Moment bounds for a ligand-bridged ring of ions of spin 1, 1/2 and 1/2

The cluster has seven orbitals and 10 electrons, with model parameters in eV:
- ion A: orbitals d₁ and d₂ at ε = −6; U = 6, J = 1
- ligands L, M and P: orbital p at ε = 0; no interaction
- ions B and C: orbital d₁ at ε = −2; U = 6
Each atom has Σ εᵢnᵢ + U Σ nᵢ↑nᵢ↓, plus Kanamori's (U − 5J/2)nᵢnⱼ − 2J Sᵢ·Sⱼ + J(c†ᵢ↑c†ᵢ↓cⱼ↓cⱼ↑ + h.c.) for each pair of its orbitals. The hopping −t Σσ (c†ᵢσ cⱼσ + h.c.) has t = 1.2 for A(d₁)–L(p), B(d₁)–L(p), B(d₁)–M(p), C(d₁)–M(p), C(d₁)–P(p) and A(d₁)–P(p); t = −0.3 for L(p)–M(p), M(p)–P(p) and P(p)–L(p).

E(S) is this finite model's lowest energy with total spin S, measured from −13 eV, the rounded minimum without hopping. Do high-degree operators on single atoms or bilinears between atoms give the better lower bound?

Bounds are rounded outwards (lower ones down, upper ones up). Gaps and percentages come from the printed numbers, and those marked ≤ are rounded up.

Writing n(s) for n electrons with spin s, the interacting atoms have these lowest energies at and near their fillings:
- A: 1(1/2) at −6; 2(0) at −7; 2(1) at −9; 3(1/2) at −5
- B and C: 0(0) at 0; 1(1/2) at −2; 2(0) at 2

Without hopping, a lowest state has 2(1) on A, 2(0) on L, 1(1/2) on B, 2(0) on M, 1(1/2) on C and 2(0) on P, at −9 − 2 − 2. With it, numerical eigenvectors give E(0) ≤ −2.10928, E(1) ≤ −2.11318 and E(2) ≤ −1.86551. For certified lower bounds we minimize ⟨H⟩ over symmetric moments that make ⟨X†Y⟩ positive semidefinite for X and Y in one list for the whole cluster, in a state annihilated by Σnᵢ − 10, by the total Sᶻ − S and S⁺, and by operators that lead to an impossible sector. The list always has 1, c, c† and the bilinears within each atom.

One route adds the bilinears between atoms, which gives the D, Q and G conditions. The other makes each interacting atom's density matrix positive, and adds the spin-½ parts of its cubic operators c†cc and quintic ones c†c†ccc, with adjoints, in which just one orbital, a hopping one, appears an odd number of times. For example, with A's orbitals numbered in order, the commutator of c₁↑ with that atom's energy is −6c₁↑ + 6n₁↓c₁↑ + 3n₂↑c₁↑ + 4n₂↓c₁↑ − S⁻₂c₁↓ + c†₁↓c₂↓c₂↑. Spin dressing adds Sᶻc↑ + S⁻c↓, with an ion's spin and another atom's hopping electron.

constraints | moments for each S | seconds | E(0) ≥ | E(1) ≥ | E(2) ≥ | gap/|E(1)|
atomic density matrices | 61, 114, 114 | 0.2 | −2.965 | −2.965 | −1.86552 | 40%
those + cubic | 83, 158, 158 | 0.3 | −2.356 | −2.274 | −1.86552 | 7.6%
those + cubic + quintic | 99, 190, 190 | 0.5 | −2.313 | −2.253 | −1.86552 | 6.6%
DQG | 245, 595, 595 | 2.0 | −2.1171 | −2.11361 | −1.86552 | 0.020%
DQG + atomic density matrices | 248, 600, 600 | 3.7 | −2.1169 | −2.11361 | −1.86552 | 0.020%
both routes | 269, 642, 642 | 4.1 | −2.1133 | −2.11321 | −1.86552 | ≤0.01%
both + spin dressing | 370, 860, 860 | 9.5 | −2.1122 | −2.11321 | −1.86552 | ≤0.01%

For the triplet, which hopping takes down to −2.11 eV, DQG ends within 0.43 meV, while the atomic route leaves 139.82 meV. The trial states put the singlet 3.9 meV above the triplet, and the table proves at least 0.98 meV. These are some uncertified optimal moments for S = 1, each rounded on its own, where a hop is Σσ (c†c + h.c.).

mean of | first row | with cubic | DQG | last row | trial state, symmetrized
electrons in A(d₁) | 1.000 | 1.087 | 1.119 | 1.119 | 1.119
electrons in A(d₂) | 1.576 | 1.231 | 1.000 | 1.000 | 1.000
electrons in L(p) | 1.808 | 1.833 | 1.869 | 1.869 | 1.869
electrons in B(d₁) | 1.000 | 1.095 | 1.163 | 1.163 | 1.163
electrons in M(p) | 1.808 | 1.826 | 1.816 | 1.816 | 1.816
spin squared on A | 1.280 | 1.570 | 1.840 | 1.841 | 1.841
spin squared on B | 0.750 | 0.668 | 0.618 | 0.618 | 0.618
hop A(d₁)–L(p) | 0.698 | 0.578 | 0.479 | 0.478 | 0.478
hop L(p)–B(d₁) | 0.698 | 0.585 | 0.471 | 0.471 | 0.471
hop L(p)–M(p) | −0.270 | −0.219 | −0.202 | −0.202 | −0.202
hop L(p)–P(p) | −0.270 | −0.214 | −0.206 | −0.206 | −0.206
spin product of A and B | −0.133 | −0.158 | 0.010 | 0.010 | 0.010

Scaling every hopping changes the comparison as follows, leaving out S = 2 (within 1 meV throughout).

S | factor | E(S) ≤ | with cubic | gap | DQG | gap
0 | 0.25 | −0.13661 | −0.1380 | 1.0% | −0.13666 | 0.037%
0 | 0.5 | −0.54588 | −0.5662 | 3.7% | −0.54653 | 0.12%
0 | 2 | −7.1505 | −8.261 | 16% | −7.1881 | 0.53%
0 | 4 | −21.1760 | −22.480 | 6.2% | −21.1811 | 0.024%
1 | 0.25 | −0.13664 | −0.13764 | 0.73% | −0.13665 | ≤0.01%
1 | 0.5 | −0.54629 | −0.5613 | 2.7% | −0.54631 | ≤0.01%
1 | 2 | −7.1594 | −7.710 | 7.7% | −7.1635 | 0.057%
1 | 4 | −21.20359 | −21.351 | 0.70% | −21.20363 | ≤0.01%